Ising triangular-lattice fragment of seven spins with a mode that reaches three spins

With Pauli matrices X, Y, Z, and no cut-off on the quanta, whose energy is the unit,
H = h + a†a + gV(a + a†), g = 0.4,
h = 0.25(X₁ + X₂ + X₃ + X₄ + X₅ + X₆ + X₇) + 0.25(Z₁Z₂ + Z₂Z₃ + Z₂Z₆ + Z₃Z₄ + Z₃Z₆ + Z₄Z₅ + Z₆Z₇),
V = Z₂ + Z₃ + Z₅.
Enclose the lowest energy E.

Bounds are rounded outwards (lower ones down, upper ones up). Gaps come from the printed numbers.

h has the lowest level −2.1227. With |A|² = A†A, dropping |a + gV|² leaves h − 0.16V² ≥ −3.129, where
V² = 3 + 2(Z₂Z₃ + Z₂Z₅ + Z₃Z₅).
The bound ignores the commutators
C = [h, V] = −0.5i(Y₂ + Y₃ + Y₅),
D = [V, C] = −X₂ − X₃ − X₅,
C†C = 0.75 + 0.5(Y₂Y₃ + Y₂Y₅ + Y₃Y₅).

Eigenstates have ⟨[H, Va]⟩ = ⟨(C − V)a − gV²⟩ = 0. Adding cg times this and its adjoint turns the square into |a + g(1 − c)V − gcC|², and leaves h − g²[(1 + c²)V² − c(1 − c)D + c²C†C]. Its lowest level, a lower bound on E for any c, is at least −3.126 at c = 0.02, −3.126 at 0.03, −3.125 at 0.05, −3.129 at 0.1 and −3.142 at 0.15 (near the best of eleven values tried, 70 ms in all). For c = 0.05 the operator is
h − 0.1604V² + 0.0076D − 0.0004C†C = −0.4815 + 0.25(X₁ + X₄ + X₆ + X₇) + 0.2424(X₂ + X₃ + X₅) + 0.25(Z₁Z₂ + Z₂Z₆ + Z₃Z₄ + Z₃Z₆ + Z₄Z₅ + Z₆Z₇) − 0.0002(Y₂Y₃ + Y₂Y₅ + Y₃Y₅) − 0.0708Z₂Z₃ − 0.3208(Z₂Z₅ + Z₃Z₅).

The adiabatic bound works with the coordinate q = (a + a†)/2 instead. The zero-point energy of an oscillator of frequency κ gives a†a ≥ (1 − κ²)q² − (1 − κ)/2, and what is left can be minimized at each q. The lowest level of h + 0.8qV is concave in q, so it lies above its chords, and its slope is at most 2.4 in size. At q = 0, ±0.2, …, ±1.4 it is at least −2.123, −2.328, −2.713, −3.146, −3.598, −4.059, −4.526, −4.996. With κ = 0.15 the worst piece is −1.724 − 2.335q + 0.9775q² − 0.425, at q ≈ 1.194, so E ≥ −3.544. A finer and wider grid gives −3.544 at κ = 0.15, and a coherent state at q = 1.15 gives E ≤ −3.086.

Ritz gives −2.562 with 1 quantum, −2.853 with 2, −3.062 with 4 and −3.097308 with 8. From below, E ≥ x if every 128×128 pivot Fₙ = h + n − x − (n + 1)g²VFₙ₊₁⁻¹V is positive, where a completed square shows Fₙ ≥ n/2 for large n. With that and Ritz at 20 quanta, E is in [−3.0974068, −3.0974067] (0.4 s). Relative to the shift from h's level (≈ 0.975) the gaps are 3.2% (square), 2.8% (commutator) and 46% (adiabatic).

uncertified means | h | V² | D | C†C
lowest level at c = 0 | −1.80 | 8.31 | 1.02 | 0.65
at c = 0.05 | −1.79 | 8.35 | 0.99 | 0.65
Ritz state, with ⟨a†a⟩ ≈ 1.3 | −1.74 | 8.57 | 0.75 | 0.74

As g varies, with the lower bounds on the left:
g | square | commutator (c) | adiabatic (κ) | E | coherent state
0.1 | −2.154 | −2.152 (0.2) | −2.224 (0.82) | [−2.146, −2.145] | −2.122
0.2 | −2.274 | −2.268 (0.15) | −2.493 (0.5) | [−2.245, −2.244] | −2.168
0.3 | −2.579 | −2.573 (0.1) | −2.928 (0.3) | [−2.539, −2.538] | −2.506
0.4 | −3.129 | −3.125 (0.05) | −3.544 (0.15) | [−3.098, −3.097] | −3.086
0.6 | −4.864 | −4.862 (0.02) | −5.327 (0.1) | [−4.847, −4.846] | −4.843
0.8 | −7.359 | −7.358 (0.01) | −7.837 (0.05) | [−7.349, −7.348] | −7.347